How many s, p, d, f and g electrons does Au²¹⁺ have?

The gold ion Au²¹⁺ has 58 electrons and a fixed nucleus, with H = Σᵢ(−½∇ᵢ² − 79/rᵢ) + W (continuum, nonrelativistic, atomic units), where W sums 1/rᵢⱼ over 1653 pairs. Let n count the electrons with orbital angular momentum l. Bound ⟨n⟩ in an exact ground state, of energy E.

Bounds are rounded outwards (lower ones down, upper ones up). The gap and percentages come from the printed numbers.

The Hartree–Fock determinant [Kr] 4d¹⁰ 4f¹² ³H gives E ≤ −17693. So for any number t, a lower bound L on H + tn gives, in the ground state, t⟨n⟩ ≥ L − E ≥ L + 17693. Smearing the 58 electrons to Gaussians of width s lowers their repulsion, and their difference from a screening charge (charges q shaped like exp(−r²/a²)) has a positive Coulomb energy. Dropping that square gives Onsager's inequality W ≥ Σᵢu(rᵢ) − D, with u(r) = maxₛ[Σq erf(r/√(a² + s²))/r − 1/(√(2π)s)] and D = ΣΣqq′/√(π(a² + a′²)). That leaves independent electrons, whose lowest levels we add up. At t = 0, (q, a) = (1.6, 0.018), (6.3, 0.053), (15.9, 0.14), (33.8, 0.37) gives D ≤ 5809.80 (the unrounded sum of self-energies near 56.7, 299, 720, 1232 and cross terms near 203, 203, 165, 755, 643, 1533). At a few radii, with one term for each Gaussian and the smeared electron's self-energy last, adding the terms as rounded:

r | best s | u(r) | screened charge 79 − ru
0.01 | 0.013 | 76 + 129 + 127 + 103 − 31 = 404 | 75.0
0.02 | 0.015 | 62 + 124 + 127 + 103 − 27 = 389 | 71.2
0.05 | 0.024 | 31.4 + 97.7 + 121.3 + 102.2 − 16.6 = 336.0 | 62.2
0.1 | 0.039 | 16.0 + 61.0 + 106.4 + 100.1 − 10.2 = 273.3 | 51.7
0.2 | 0.064 | 8.0 + 31.5 + 74.2 + 92.7 − 6.2 = 200.2 | 39.0
0.5 | 0.15 | 3.20 + 12.60 + 31.78 + 62.43 − 2.66 = 107.35 | 25.3
1 | 0.37 | 1.60 + 6.30 + 15.89 + 33.57 − 1.08 = 56.28 | 22.7

Lower bounds on the filled levels of −½∇² − 79/r + u are 1s² −2731.52, 2s² −477.65, 2p⁶ −461.62, 3s² −128.91, 3p⁶ −121.08, 3d¹⁰ −106.15, 4s² −43.46, 4p⁶ −39.97, 4d¹⁰ −33.42, 4f¹² −24.50, so E ≥ −12188.80 − 5809.80 ≥ −17999. That gap, 306 or 1.7% of the upper bound's size, gets divided by t, so t can't be small, while a large t distorts the atom.

The term tn shifts every level of one l by t, so t > 0 bounds the count from below and t < 0 from above. Each time the screening is refitted and the levels are refilled. An l that the determinant leaves empty is only lowered. The table has the best t tried from a round series, and, if that gives information, a smaller and a larger one.

l | t | L | count
s | 150 | −17139 | ≥ 3.6
s | 300 | −16539 | ≥ 3.8
s | 700 | −15400 | ≥ 3.2
s | −20 | −18204 | ≤ 25.6
s | −50 | −18752 | ≤ 21.2
s | −100 | −20343 | ≤ 26.5
p | 50 | −17280 | ≥ 8.2
p | 100 | −16680 | ≥ 10.1
p | 200 | −16007 | ≥ 8.4
p | −20 | −18448 | ≤ 37.8
p | −50 | −19434 | ≤ 34.9
p | −100 | −21513 | ≤ 38.2
d | 50 | −17359 | ≥ 6.6
d | 100 | −16862 | ≥ 8.3
d | 200 | −16760 | ≥ 4.6
d | −20 | −18497 | ≤ 40.2
d | −50 | −19528 | ≤ 36.7
d | −100 | −21529 | ≤ 38.4
f | 3000 | −17896 | ≥ −0.1 (no information)
f | −15 | −18191 | ≤ 33.2
f | −30 | −18467 | ≤ 25.8
f | −70 | −19633 | ≤ 27.8
g | −15 | −18002 | ≤ 20.6
g | −30 | −18151 | ≤ 15.3
g | −70 | −19165 | ≤ 21.1

With the s levels lowered by 50, (q, a) = (4.3, 0.029), (17, 0.11), (23.3, 0.33), (11.8, 2.1) gives D ≤ 4617.34 and, per electron, the lower bounds 1s² −2808.77, 2s² −554.14, 2p⁶ −488.02, 3s² −204.28, 3p⁶ −146.51, 3d¹⁰ −131.83, 4s² −112.82, 5s² −82.05, 6s² −68.68, 7s² −61.84, 4p⁶ −59.34, 8s² −58.04, 9s² −55.80, 10s² −54.40, 11s² −53.46, 4d⁸ −52.99, so H + tn ≥ −14134.00 − 4617.34 ≥ −18752. Compared with t = 0, the filling has 2 more in 5s, 2 more in 6s, 2 more in 7s, 2 more in 8s, 2 more in 9s, 2 more in 10s and 2 more in 11s, with 2 fewer in 4d and 12 fewer in 4f. Hence the s count is ≤ (−18752 + 17693)/(−50) ≤ 21.2.

With the p levels lowered by 50, (q, a) = (4.4, 0.029), (16.6, 0.11), (17.3, 0.3), (19.1, 1.3) gives D ≤ 4425.89 and, per electron, the lower bounds 1s² −2764.09, 2p⁶ −544.25, 2s² −510.43, 3p⁶ −202.04, 3s² −159.72, 3d¹⁰ −137.65, 4p⁶ −112.49, 5p⁶ −80.81, 6p⁶ −67.00, 4s² −65.93, 7p⁶ −60.43, 8p⁴ −57.07, so H + tn ≥ −15007.24 − 4425.89 ≥ −19434. Compared with t = 0, the filling has 6 more in 5p, 6 more in 6p, 6 more in 7p and 4 more in 8p, with 10 fewer in 4d and 12 fewer in 4f. Hence the p count is ≤ (−19434 + 17693)/(−50) ≤ 34.9.

With the f levels lowered by 30, (q, a) = (2.5, 0.022), (8.6, 0.069), (24.6, 0.2), (21.5, 0.53) gives D ≤ 5462.46 and, per electron, the lower bounds 1s² −2740.21, 2s² −485.85, 2p⁶ −469.98, 3s² −135.66, 3p⁶ −127.93, 3d¹⁰ −113.25, 4f¹⁴ −59.57, 4s² −48.48, 4p⁶ −44.98, 5f⁸ −44.94, so H + tn ≥ −13003.74 − 5462.46 ≥ −18467. Compared with t = 0, the filling has 2 more in 4f and 8 more in 5f, with 10 fewer in 4d. Hence the f count is ≤ (−18467 + 17693)/(−30) ≤ 25.8.

Taking the best rows, and that each count lies between 0 and 58:

l | determinant | certified
s | 2 + 2 + 2 + 2 | 3.8 to 21.2
p | 6 + 6 + 6 | 10.1 to 34.9
d | 10 + 10 | 8.3 to 36.7
f | 12 | 0.0 to 25.8
g | 0 | 0.0 to 15.3

The lower bounds account for 22.2 of the 58 electrons, or 38%. The table shows a positive mean count for s, p and d, and leaves that open for f and g.